Handy–Bessis bounds for the potential 2/r + r³ (four dimensions, ℓ = 1)

A particle in four dimensions has H = p² + V(r), with V = 2/r + r³ and ħ = 2m = 1. Its angular momentum is ℓ = 1. Bound the lowest level of this sector, E₀.

Bounds, including derived ones, are rounded outwards (lower ones down, upper ones up). Unless stated otherwise, widths come from the printed numbers.

The reduced radial function u obeys −u″ + Uu = Eu, with U = 3.75r⁻² + 2r⁻¹ + r³, and vanishes at the origin like r^(5/2). The lowest state has no node, so μₜ = ∫rᵗ Gu dr, with G = r^(5/2), are the moments of a positive measure. For a test function Gh, (H − E)Gh = GR with
  R = −h″ − 5r⁻¹h′ + (r³ + 2r⁻¹ − E)h.
At E = E₀, ∫GRu dr = 0. Taking h = rᵗ gives
  μₜ₊₃ − Eμₜ + 2μₜ₋₁ − t(t + 4)μₜ₋₂ = 0
With μ₀ = 1, in terms of E, μ₁, μ₋₁ and μ₂,
  μ₃ = E − 2μ₋₁
  μ₄ = −2 + Eμ₁ + 5μ₋₁
  μ₅ = 12 − 2μ₁ + Eμ₂
  μ₆ = E² + 21μ₁ − 2Eμ₋₁ − 2μ₂

Their Hankel matrix must be positive, also when weighted by r⁻¹. For instance,
  μ₁μ₃ − μ₂² = Eμ₁ − 2μ₁μ₋₁ − μ₂² ≥ 0
  μ₂μ₄ − μ₃² = −E² − 2μ₂ + 4Eμ₋₁ + Eμ₁μ₂ + 5μ₂μ₋₁ − 4μ₋₁² ≥ 0
Where that fails, some h has R > 0, which the integral above forbids at E₀. At E = 7.5,
  h = r³ + 10r² − 70r + 102
  h′ = 3r² + 20r − 70
  h″ = 6r + 20
  R = r⁶ + 10r⁵ − 70r⁴ + 94.5r³ − 73r² + 524r − 1025 + 554r⁻¹
R is positive for r > 0, with minimum 6.3 at r ≈ 1.18. As h > 0 too, the local energy E + R/h exceeds E, and E₀ > 7.5 (Barta).
At E = 12,
  h = r⁵ + 400r⁴ − 3000r³ + 7000r² − 3600r − 3440
  h′ = 5r⁴ + 1600r³ − 9000r² + 14000r − 3600
  h″ = 20r³ + 4800r² − 18000r + 14000
  R = r⁸ + 400r⁷ − 3000r⁶ + 6988r⁵ − 8398r⁴ + 33315r³ − 102800r² + 120200r − 49920 + 11120r⁻¹
R is positive for r > 0, with minimum 54 at r ≈ 1.96. Here h changes sign at r ≈ 2.20. Kept only where h < 0, so that hR < 0, the test function is a trial state of energy below E, so E₀ < 12.
The table has the best bounds found as more moments are used, each with an exactly checked h. Diagonalization guides the search for E. The interval's width is relative to the first excitation energy in this sector, E₁ − E₀ ≈ 6.75.

moments up to | matrix size | E₀ | width | seconds
r⁴ | 3 | ≥ 2.9 | — | 0.02
r⁶ | 4 | ≥ 7.9 | — | 0.02
r⁸ | 5 | [8.90, 11.2] | 0.34 | 0.03
r¹⁰ | 6 | [8.93, 9.32] | 0.058 | 0.03
r¹² | 7 | [9.214, 9.30] | 0.013 | 0.04
r¹⁴ | 8 | [9.227, 9.2383] | 0.0017 | 0.05
r¹⁶ | 9 | [9.2331, 9.2352] | 3.1×10⁻⁴ | 0.06
r²⁰ | 11 | [9.23429, 9.234383] | 1.4×10⁻⁵ | 0.09
r²⁴ | 13 | [9.2343671, 9.2343694] | 3.4×10⁻⁷ | 0.1
r²⁸ | 15 | [9.23436861, 9.23436867] | 8.9×10⁻⁹ | 0.2

With moments up to r¹⁰: leaving out the matrix weighted by r⁻¹ changes the unrounded width by less than 3%. Any positive factor may multiply both the measure and the test function, which changes the recursion. With moments up to r¹⁰, and factors scaled to the diagonalized state's size:

factor | E₀ | width
exp(−r) | [9.18, 9.42] | 0.036
exp(−2r) | [9.13, 9.280] | 0.022
exp(−5r) | [9.03, 9.279] | 0.037
exp(−0.3r²) | [9.224, 9.274] | 0.0074
exp(−0.7r²) | [9.2315, 9.2352] | 5.5×10⁻⁴
exp(−2r²) | [−432.3, 10.0] | 66

With the factor exp(−0.7r²),
  R = −h″ + (2.8r − 5r⁻¹)h′ + (r³ − 1.96r² + 8.4 + 2r⁻¹ − E)h
  μₜ₊₃ − 1.96μₜ₊₂ + [2.8(t + 3) − E]μₜ + 2μₜ₋₁ − t(t + 4)μₜ₋₂ = 0
At E = 9.229,
  h = r⁵ − 5.5r⁴ + 6r³ − 2.5r² + 16.3r + 42
  h′ = 5r⁴ − 22r³ + 18r² − 5r + 16.3
  h″ = 20r³ − 66r² + 36r − 5
  R = r⁸ − 7.46r⁷ + 16.78r⁶ − 1.089r⁵ − 33.8405r⁴ − 0.522r³ + 93.7525r² − 98.8727r + 27.782 + 2.5r⁻¹
R is positive for r > 0, with minimum 0.027 at r ≈ 0.976. Also h > 0, so E₀ > 9.229.
At E = 9.3,
  h = r³ − r² − 3.7r − 8
  h′ = 3r² − 2r − 3.7
  h″ = 6r − 2
  R = r⁶ − 2.96r⁵ − 1.74r⁴ + 6.752r³ + 12.98r² − 30.03r + 11.8 + 2.5r⁻¹
R is positive for r > 0, with minimum 0.19 at r ≈ 1.12. Here h changes sign at r ≈ 3.06, so E₀ < 9.3.

moments up to | E₀ with this factor | width | seconds
r⁴ | ≥ 8.78 | — | 0.02
r⁶ | [8.88, 9.277] | 0.059 | 0.03
r⁸ | [9.2305, 9.277] | 0.0069 | 0.03
r¹⁰ | [9.2315, 9.2352] | 5.5×10⁻⁴ | 0.04
r¹² | [9.23426, 9.23454] | 4.1×10⁻⁵ | 0.04
r¹⁴ | [9.234361, 9.234382] | 3.1×10⁻⁶ | 0.05
r¹⁶ | [9.2343672, 9.23436903] | 2.7×10⁻⁷ | 0.07

Together, these bounds put E₀ in [9.23436861, 9.23436867].

Let E* be the lowest level for ℓ = 2. With test functions r^(7/2) exp(−0.7r²) h,
  R = −h″ + (2.8r − 7r⁻¹)h′ + (r³ − 1.96r² + 11.2 + 2r⁻¹ − E)h
  μₜ₊₃ − 1.96μₜ₊₂ + [2.8(t + 4) − E]μₜ + 2μₜ₋₁ − t(t + 6)μₜ₋₂ = 0
  μ₃ = −11.2 + E − 2μ₋₁ + 1.96μ₂
  μ₄ = (−14970 + 1225E − 8750μ₁ + 625Eμ₁ + 1925μ₋₁ + 2401μ₂)/625
  μ₅ = (−483530 + 60025E − 460000μ₁ + 30625Eμ₁ + 94325μ₋₁ − 144851μ₂ + 15625Eμ₂)/15625
At E = 12.057,
  h = r⁵ − 4r⁴ − 2.5r³ + 10r² + 7.5r + 70.9
  h′ = 5r⁴ − 16r³ − 7.5r² + 20r + 7.5
  h″ = 20r³ − 48r² − 15r + 20
  R = r⁸ − 5.96r⁷ + 5.34r⁶ + 28.043r⁵ − 51.472r⁴ − 25.6575r³ + 63.466r² + 102.0725r − 205.7613 + 89.3r⁻¹
R is positive for r > 0, with minimum 0.010 at r ≈ 1.67. Also h > 0, so E* > 12.057.
At E = 12.16,
  h = r³ + 10r² − 32r − 28
  h′ = 3r² + 20r − 32
  h″ = 6r + 20
  R = r⁶ + 8.04r⁵ − 51.6r⁴ + 42.16r³ + 103.28r² − 65.88r − 197.12 + 168r⁻¹
R is positive for r > 0, with minimum 0.94 at r ≈ 1.29. Here h changes sign at r ≈ 3.12, so E* < 12.16.
Moments up to r¹⁶ put E* in [12.0635745, 12.0635765], and E* − E₀ in [2.82920583, 2.82920789].